Bose–Bose mixture on the edge-centred diamond lattice at filling 1/4 + 1/4

Each site of the infinite edge-centred diamond lattice (a B site divides each bond of a diamond lattice of A sites) holds any number of bosons a and b, with n = n_a + n_b. An A site (1/3 of all) has 4 neighbours, and a B site has 2 neighbours.
H = −Σ_⟨ij⟩ K_ij + Σ u_i, with K_ij = a_i†a_j + b_i†b_j + h.c. and u = 2n_a(n_a − 1) + 2n_b(n_b − 1) + 2n_a n_b.
Bound e, the lowest energy per site at mean density ⟨n_a⟩ = 1/4 and ⟨n_b⟩ = 1/4.

Bounds and percentage ranges are rounded outwards (lower ends down, upper ends up). Gaps and other percentages come from the printed numbers.

Anderson's bound writes H as a sum of overlapping cluster Hamiltonians h, each at least its lowest level. A chemical potential handles the density: replacing u by v = u + 2n shifts e by 1. Each h conserves N = Σ n, so small N can be diagonalized (levels at or near the minimum are rounded down, to certified floors). For the tail of large N, h is bounded by a sum of one-site floors, since ±K_ij ≤ n_i + n_j, and minimizing over the composition gives u ≥ (3/2)n² − 2n.
A bond, from A to B, has h = −K₁₂ + ¼v₁ + ½v₂. On |0, ab⟩, |b, a⟩, |a, b⟩, |ab, 0⟩ it is [3, −1, −1, 0; −1, 3/2, 0, −1; −1, 0, 3/2, −1; 0, −1, −1, 3/2]. For N = 0…3 the lowest levels, with their (N_a, N_b), are 0, −0.2808 (1, 0), −0.254 (1, 1), 0.355 (2, 1). For whole n the floor is 0.375n² − n ≥ n − 2.625 on A and 0.75n² − n ≥ n − 1.25 on B, so h ≥ N − 3.875, which is at least 0.125 from N = 4 on. So e ≥ −1 + 4/3 × (−0.2808) ≥ −1.375.

For the star of bonds around an A site, let h be u + 1.74n at the centre, plus the mean of 2u + 3.48n − 4K over its 4 neighbours. For N = 0…5 the lowest levels, with their (N_a, N_b), are 0, −0.742 (1, 0), −1.1683 (1, 1), −1.1679 (2, 1), −0.957 (2, 2), −0.382 (3, 2), and none is below 0.416 from there to N = 8. For whole n the floor is 1.5n² − 4.26n ≥ 1.14n − 4.8 on the centre and 0.75n² − 1.13n ≥ 1.14n − 1.54 on each of 4 tips, so h ≥ 1.14N − 10.96, which is at least −0.7 from N = 9 on. The stars add up to H with u replaced by u + 1.74n, so e ≥ −0.87 + 1/3 × (−1.1683) ≥ −1.260.

Trial states bound e from above. The best Gutzwiller product of one-site states that was found has probabilities P(0), P(1), … ≈ 0.449, 0.443, 0.100, 0.008, <0.001, … with |⟨a⟩| = 0.56 and |⟨b⟩| = 0.56 on A, and 0.623, 0.340, 0.036, 0.001, <0.001, … with |⟨a⟩| = 0.44 and |⟨b⟩| = 0.44 on B. From its unrounded amplitudes, on-site energy 0.19 and hopping −1.326 give e ≤ −1.136. Products of clusters of 2 and 1 sites, holding 1/4 of the bonds, give −1.142. Those of 3 sites, holding 1/2 of the bonds, give −1.149.

In the table, a cluster's bonds first have equal weights within a class, each with its share of its ends. Then each u, n_a, n_b and bond gets its own weight. The chemical potential is optimized for every entry. Sectors up to the listed N (lower for a row's smaller clusters) are certified one by one, on symmetric states, which hold the lowest level by Perron–Frobenius. Gaps from the reweighted bounds to −1.149 are relative to T = 1.33, the size of the hopping energy in the cluster product.
clusters | sites | N ≤ | states in the largest sector | e ≥ (equal) | e ≥ (reweighted) | gap | seconds
bonds | 2 | 18 | 100 | −1.372 | −1.372 | 17% | 1
pairs of adjacent bonds | 3, 3 | 7 | 78 | −1.308 | −1.301 | 11% | 0.9
stars | 5, 3 | 10 | 983 | −1.287 | −1.260 | 8.3% | 2

Once averaged over the lattice's symmetries, a state has the same ⟨n⟩, ⟨u⟩ and ⟨K⟩ throughout each class, and reweighting exploits that. The optimum of the equally weighted stars has these uncertified averages:
part | averages | its best share of the class's u or K
α: 1 A site of degree 4 | ⟨n⟩ = 0.68, ⟨u⟩ = 0.19 | 0.99
β: 4 B sites of degree 1 | ⟨n⟩ = 0.34, ⟨u⟩ = 0.04 | 1.00
4 bonds α–β | ⟨K⟩ = 0.95 | 1.00
γ: 1 B site of degree 2 | ⟨n⟩ = 0.51, ⟨u⟩ = 0.09 | <0.01
δ: 2 A sites of degree 1 | ⟨n⟩ = 0.75, ⟨u⟩ = 0.20 | 0.01
2 bonds γ–δ | ⟨K⟩ = 1.21 | <0.01
After reweighting, and leaving out any cluster whose bonds get almost no weight, ⟨u⟩ = 0.25 on A sites, ⟨u⟩ = 0.06 on B sites and ⟨K⟩ = 1.04 on bonds. Leaving the weights of n, of u or of the bonds unoptimized gives −1.267, −1.273 or −1.270. With all weights free, also making equivalent sites agree on every P(n) up to n = 4 adds nothing visible. Thus −1.260 ≤ e ≤ −1.149, and the Gutzwiller bound is too high by 0.97% to 9.4% of T.

With the hopping scaled by s, using reweighted stars:
s | e ≥ | Gutzwiller e ≤
1/4 | −0.261 | −0.213
1/2 | −0.580 | −0.496
3/4 | −0.916 | −0.809
5/4 | −1.607 | −1.471
3/2 | −1.956 | −1.810
2 | −2.657 | −2.497
As e is concave in s, the true hopping energy at s = 1 is at least (−2.657 + 1.149)/1 = −1.508 and at most (−1.149 + 0.261)/0.75 = −1.184.